80 spins with all-to-all anisotropic exchange: bounds from sums of squares

80 spins ½ in a fully symmetric state have ferromagnetic couplings along x and antiferromagnetic ones along y, in a field (0, 0, 200). On the 81 states of S = 40, with [S_x, S_y] = iS_z,
H = −2 S_x² + 2 S_y² − 200 S_z.
Bound the lowest eigenvalue E.

Bounds are rounded outwards (lower ones down, upper ones up). Gaps and percentages come from the printed numbers, unless stated otherwise.

A coherent state along the unit vector n has ⟨S_x²⟩ = 1580 n_x² + 20, so ⟨H⟩ = −3160 n_x² + 3160 n_y² − 8000 n_z. At n = (0, 0, 1), E ≤ −8000.0. At the unrounded minimum the curvatures of ⟨H⟩/S are 42.00 and 358.0, so harmonic fluctuations would lower its −8000.00 by (√358.0 − √42.00)²/4, to −8038.69 (uncertified). With m the projection on the unrounded best n, the states m = 39 and 38 lie 200 and 400 above m = 40, and |⟨40|H|38⟩| ≈ 112. Mixing m ≥ 38 gives E ≤ −8029.43, m ≥ 36 gives E ≤ −8036.12, m ≥ 32 gives E ≤ −8038.13 and m ≥ 24 gives E ≤ −8038.22.

Berezin–Lieb. H is an integral over coherent-state projectors, which resolve the identity, of a function found by S_x → 41 n_x and S_x² → 41·41.5 n_x² − 20.5. So E is at least that function's minimum on the sphere. The function is −3403 n_x² + 3403 n_y² − 8200 n_z. Adding 4083.6 (n² − 1) and completing squares, E ≥ −4083.6 − 4100²/4083.6 ≥ −8200.1.

Real squares. Adding 2.47 times the Casimir S_x² + S_y² + S_z² = 1640 gives H + 4050.8 = 0.47 S_x² + 4.47 S_y² + 2.47 S_z² − 200 S_z. Completing each square, E ≥ −4050.8 − 100²/2.47 ≥ −8099.4. Equality would need the sharp values S_x = 0, S_y = 0 and S_z ≈ 40.5, against ΔS_x ΔS_y ≥ |⟨S_z⟩|/2 ≈ 20.25.

Complex squares are positive too, and bring in the commutators:
A = 0.5 S_x + 1.5 iS_y, A†A = 0.25 S_x² + 2.25 S_y² − 0.75 S_z,
B = 2.5 S_z − 99.25, B†B = 6.25 S_z² − 496.25 S_z + 9850.5625.
With 2.5 times the Casimir,
H + 4100 = 0.5 S_x² + 4.5 S_y² + 2.5 S_z² − 200 S_z = A†A/0.5 + B†B/2.5 − 99.25²/2.5.
So E ≥ −4100 − 99.25²/2.5 ≥ −8040.23.

Diagonalization gives E ≤ −8038.2231, which is about 38.2 below the best coherent state's −8000.00. Gaps are shares of that 38.2. The ground state's unrounded moments give ⟨A†A/0.5⟩ ≈ 0.21 and ⟨B†B/2.5⟩ ≈ 1.8. The harmonic estimate is too low by 1.2%. The best sums of squares of polynomials of degree d in the spin give these bounds, beside the (uncertified) moments of their dual solutions. Each row has its own certificate, which isn't printed, so d = 1 can beat the rounded squares above.
d | operators | E ≥ | gap | ⟨S_x²⟩ | ⟨S_y²⟩ | ⟨S_z²⟩ | ⟨S_z⟩ | time
1 | 4 | −8040.2232 | 5.2% | 59.42 | 6.62 | 1573.96 | 39.67 | 20 ms
2 | 9 | −8038.2235 | 0.0010% | 55.15 | 7.16 | 1577.70 | 39.71 | 50 ms
exact | – | −8038.2232 | – | 55.14 | 7.16 | 1577.70 | 39.71 | –

For other spins, with the linear terms multiplied by S/40, the energy, that scale and each method's gap are below. The row S = 40 uses the figures above, and the others unrounded ones.
S | E ≤ | scale | Berezin–Lieb | real squares | d = 1 | d = 2
10 | −508.5 | 8.59 | 483% | 184% | 19% | ≤0.01%
20 | −2018.3 | 18.4 | 445% | 169% | 10% | ≤0.01%
40 | −8038.2 | 38.2 | 424% | 160% | 5.2% | 0.0010%
80 | −32078.1 | 78.1 | 412% | 156% | 2.7% | ≤0.01%